Exactly solvable pieces for the spin-1 Heisenberg model on the triakis triangular lattice with centred triangles, J = (1, −1/3, 1/2, 2/3)

Spins 1 sit on the infinite triakis triangular lattice with centred triangles. Its 2D cell has nine sites (A, B1, B2, C1 to C6), and A(1,0) is A shifted by (1,0) cells. Each cell's 27 bonds form four symmetry classes:
class 1, J₁ = 1: A–A(1,0), A–A(0,1), A–A(1,−1) (making a connected net)
class 2, J₂ = −1/3: A–B1, A–B1(−1,0), A–B1(0,−1), A–B2, A–B2(0,−1), A–B2(1,−1) (making a connected net)
class 3, J₃ = 1/2: A–C1, A–C1(1,−1), A–C2, A–C2(0,−1), A–C3, A–C3(0,−1), A–C4(−1,0), A–C4(0,−1), A–C5, A–C5(−1,0), A–C6, A–C6(1,0) (spokes, making a connected net)
class 4, J₄ = 2/3: B1–C2, B1–C4, B1–C5, B2–C1, B2–C3, B2–C6(0,1) (spokes, making three-arm stars)
H = Σ J Sᵢ·Sⱼ counts each bond once, with ħ = 1. Bound the ground-state energy per site, e.

Decimal bounds are rounded outwards (lower ones down, upper ones up). Gaps and percentages come from the printed numbers.

Let cₖ be the mean of ⟨S·S⟩ over class k. The classes have 1/3, 2/3, 4/3 and 2/3 bonds per site, so e = (1/3)c₁ − (2/9)c₂ + (2/3)c₃ + (4/9)c₄. An operator inequality on a small piece, averaged over its symmetry copies, constrains c₁, c₂, c₃ and c₄ in any state. Minimizing e under such constraints gives a lower bound. A piece's sites are numbered as listed, and a sum of spins shares its letter with its quantum number.

Single bonds allow −2 ≤ c₁, c₂, c₃, c₄ ≤ 1, so e ≥ −28/9, with the optimum c = (−2, 1, −2, −2).

Stars.
(a) On the three-arm star {B1, C2, C4, C5}, K = S₂+S₃+S₄ and T = S₁+K give S₁·K = (1/2)T(T+1) − (1/2)K(K+1) − 1, with minimum −4 at (K, T) = (3, 2) (next −3 at (2, 1), then −2 at (1, 0)). Its three bonds of class 4 give 3c₄ ≥ −4, which the last optimum's −6 violates.
(b) On the 18-arm star {A, C1, C2, C3, C5, C6, A(1,0), A(−1,0), A(0,1), A(0,−1), C2(0,−1), C3(0,−1), C4(−1,0), C4(0,−1), C5(−1,0), C6(1,0), A(1,−1), A(−1,1), C1(1,−1)}, K = S₂+…+S₁₉ and T = S₁+K give S₁·K = (1/2)T(T+1) − (1/2)K(K+1) − 1, with minimum −19 at (K, T) = (18, 17) (next −18 at (17, 16), then −17 at (16, 15)). Its six class-1 and twelve class-3 bonds give 6c₁ + 12c₃ ≥ −19, which the last optimum's −36 violates.
By c₂ ≤ 1, (a) and (b), e = (2/9)(−c₂) + (4/27)(3c₄) + (1/18)(6c₁ + 12c₃) ≥ −2/9 − 16/27 − 19/18 = −101/54, now at c = (−1, 1, −13/12, −4/3).

Simplices.
(c) On the triangle {A, C5, A(1,0)}, T = S₁+S₂+S₃ gives S₁·S₂ + S₁·S₃ + S₂·S₃ = (1/2)T(T+1) − 3, with minimum −3 at T = 0 (next −2 at 1, then 0 at 2). Its bonds 1–3 (class 1) and 1–2, 2–3 (class 3) give c₁ + 2c₃ ≥ −3, which the last optimum's −19/6 violates.
By c₂ ≤ 1, (a) and (c), e = (2/9)(−c₂) + (4/27)(3c₄) + (1/3)(c₁ + 2c₃) ≥ −2/9 − 16/27 − 1 = −49/27, now at c = (−5/6, 1, −13/12, −4/3).

Complete multipartite pieces gain nothing, as c = (−5/6, 1, −13/12, −4/3) still satisfies all 21 inequalities kept for these pieces, which aren't listed here.

Pieces with weighted inner bonds.
(d) On the tetrahedron {B1, A, A(1,0), A(0,1)}, K = S₂+S₃+S₄ and T = S₁+K give −2S₁·K + S₂·S₃ + S₂·S₄ + S₃·S₄ = −T(T+1) + (3/2)K(K+1) − 1, with minimum −4 at (K, T) = (1, 2) and (2, 3) (next −3 at (0, 1) and (3, 4), then 0 at (1, 1)). Its bonds 2–3, 2–4, 3–4 (class 1) and 1–2, 1–3, 1–4 (class 2), counted with their weights, give 3c₁ − 6c₂ ≥ −4, which the last optimum's −17/2 violates.
(e) On the tetrahedron {C1, A, B2, A(−1,1)}, K = S₂+S₃+S₄ and T = S₁+K give 3S₁·K + S₂·S₃ + S₂·S₄ + S₃·S₄ = (3/2)T(T+1) − K(K+1) − 6, with minimum −9 at (K, T) = (2, 1) and (3, 2) (next −8 at (1, 0), then −5 at (1, 1)). Its bonds 2–4 (class 1), 2–3, 3–4 (class 2), 1–2, 1–4 (class 3) and 1–3 (class 4), counted with their weights, give c₁ + 2c₂ + 6c₃ + 3c₄ ≥ −9, which the last optimum's −28/3 violates.
By (a), (d) and (e), e = (1/27)(3c₄) + (2/27)(3c₁ − 6c₂) + (1/9)(c₁ + 2c₂ + 6c₃ + 3c₄) ≥ −4/27 − 8/27 − 1 = −13/9, now at c = (−59/93, 65/186, −157/186, −4/3).

Trial states give upper bounds.
Point the spins in a plane, with A at 0°, B1 at 0°, B2 at 45°, C1 at 225°, C2 at 195°, C3 at 210°, C4 at 180°, C5 at 165°, C6 at 195°, and turn them by 315° and 45° per cell along the two axes. Then c₁ = (2/3)cos 45° + (1/3)cos 90°, c₂ = (1/3)cos 0° + (2/3)cos 45°, c₃ = (1/3)cos 135° + (1/3)cos 150° + (1/3)cos 165° and c₄ = (2/3)cos 165° + (1/3)cos 180°, so e ≤ −1.0202.
Put C1, C2, C3, C4, C5 and C6 down and A, B1 and B2 up in every cell. Then 0 of 3, 0 of 6, 12 of 12 and 6 of 6 bonds are antiparallel, so c = (1, 1, −1, −1) and e ≤ −1.
On each antiparallel bond, with i up and j down, now apply exp(−2iθ SˣᵢSʸⱼ), and write s = sin θ, u = cos θ. These gates commute, and a partner of spin S shortens a site's mean spin by u^(2S). Summing 2S over a site's partners gives m = 24 (A) and 6 (B1, B2, C1, C2, C3, C4, C5, C6). With g = uᵐ⁻¹, a gated bond's ⟨S·S⟩ is multiplied by gᵢgⱼ + s(gᵢ + gⱼ), and any other's by u^(2S) for each partner that its ends don't share:
  c₁ = u⁴⁰
  c₂ = u²²
  c₃ = −u²⁸ − su⁵ − su²³
  c₄ = −u¹⁰ − 2su⁵
At s = 0.13, c ≈ (0.7111, 0.8290, −1.0191, −1.1675) and e ≤ −1.1454.

Each row keeps the pieces above it, except in the last column. Gaps run from the exact fractions above to the −1.1454 of the gated state, relative to its magnitude.
pieces added | inequalities kept for these pieces (the strongest for each left side) | e ≥ | gap | e ≥ from these and single bonds
single bonds | 8 | −3.1112 | 172% | −3.1112
stars | 17 | −1.8704 | 63% | −1.8704
simplices | 6 | −1.8149 | 58% | −2.1112
complete multipartite pieces | 21 | −1.8149 | 58% | −2.2778
pieces with weighted inner bonds | 503 | −1.4445 | 26% | −1.4494
The last column also rests on:
  2c₃ + 2c₄ ≥ −6, from equal weights on the square {A, B1, C2, C5} (opposite corners first)
  4c₁ + 4c₃ ≥ −10, from equal weights on the complete bipartite graph of 2 + 4 sites {A, A(1,0), C5, A(0,1), C6(1,0), A(1,−1)}
  3c₁ − 9c₂ ≥ −6, from weights 1 (2–3, 2–4, 3–4) and −3 (1–2, 1–3, 1–4) on the tetrahedron {B1, A, A(1,0), A(0,1)}
  2c₂ + 2c₃ + 6c₄ ≥ −9, from weights 2 (1–2, 1–3, 1–4, 1–5) and 1 (3–4, 3–5) on the 5-site piece {B1, C4, A, C2, C5}
  for simplices, e = (2/9)(−c₂) + (4/9)c₄ + (1/3)(c₁ + 2c₃) ≥ −2/9 − 8/9 − 1 = −19/9
  for complete multipartite pieces, e = (2/9)(−c₂) + (1/9)c₄ + (1/6)(2c₃ + 2c₄) + (1/12)(4c₁ + 4c₃) ≥ −2/9 − 2/9 − 1 − 5/6 = −41/18
  for pieces with weighted inner bonds, e = (29/405)(3c₁ − 6c₂) + (2/405)(3c₁ − 9c₂) + (14/135)(c₁ + 2c₂ + 6c₃ + 3c₄) + (1/45)(2c₂ + 2c₃ + 6c₄) ≥ −116/405 − 4/135 − 14/15 − 1/5 = −587/405
Of the inequalities kept in all rows together, 538 aren't printed above, as no bound in the table needs them.

So −1.4445 ≤ e ≤ −1.1454. The gated state leaves slack 0.4975 in (a), 1.1593 in (d) and 1.7520 in (e). Multiplied by 1/27, 2/27 and 1/9, that is 6%, 29% and 65% of the gap of 0.2991. With e ≤ −1.1454, single bonds and the lettered inequalities force c₂ ≥ −1.007; c₃ ≤ 0.060; −1.334 ≤ c₄ ≤ 0.173.

Varying J₂ alone also uses:
  12c₃ ≥ −13, from equal weights on the twelve-arm star {A, C1, C2, C3, C5, C6, C2(0,−1), C3(0,−1), C4(−1,0), C4(0,−1), C5(−1,0), C6(1,0), C1(1,−1)}
  3c₁ − 9c₂ ≥ −6, as above
  13c₁ + 8c₃ ≥ −15, from weights 5 (1–2) and 2 (1–3, 1–4, 1–5, 1–6, 2–3, 2–4, 2–5, 2–6) on the 6-site piece {A, A(1,0), C5, A(0,1), C6(1,0), A(1,−1)}
The bound is then a broken line:
J₂ | optimal c | e ≥
−2 to −3/2 | (1, 1, −13/12, −4/3) | −53/54 + (2/3)J₂
−3/2 to −2/3 | (1/10, 7/10, −13/12, −4/3) | −173/135 + (7/15)J₂
−2/3 to −1/3 | (0, 2/3, −19/18, −4/3) | −35/27 + (4/9)J₂
−1/3 to 0 | (−59/93, 65/186, −157/186, −4/3) | −1144/837 + (65/279)J₂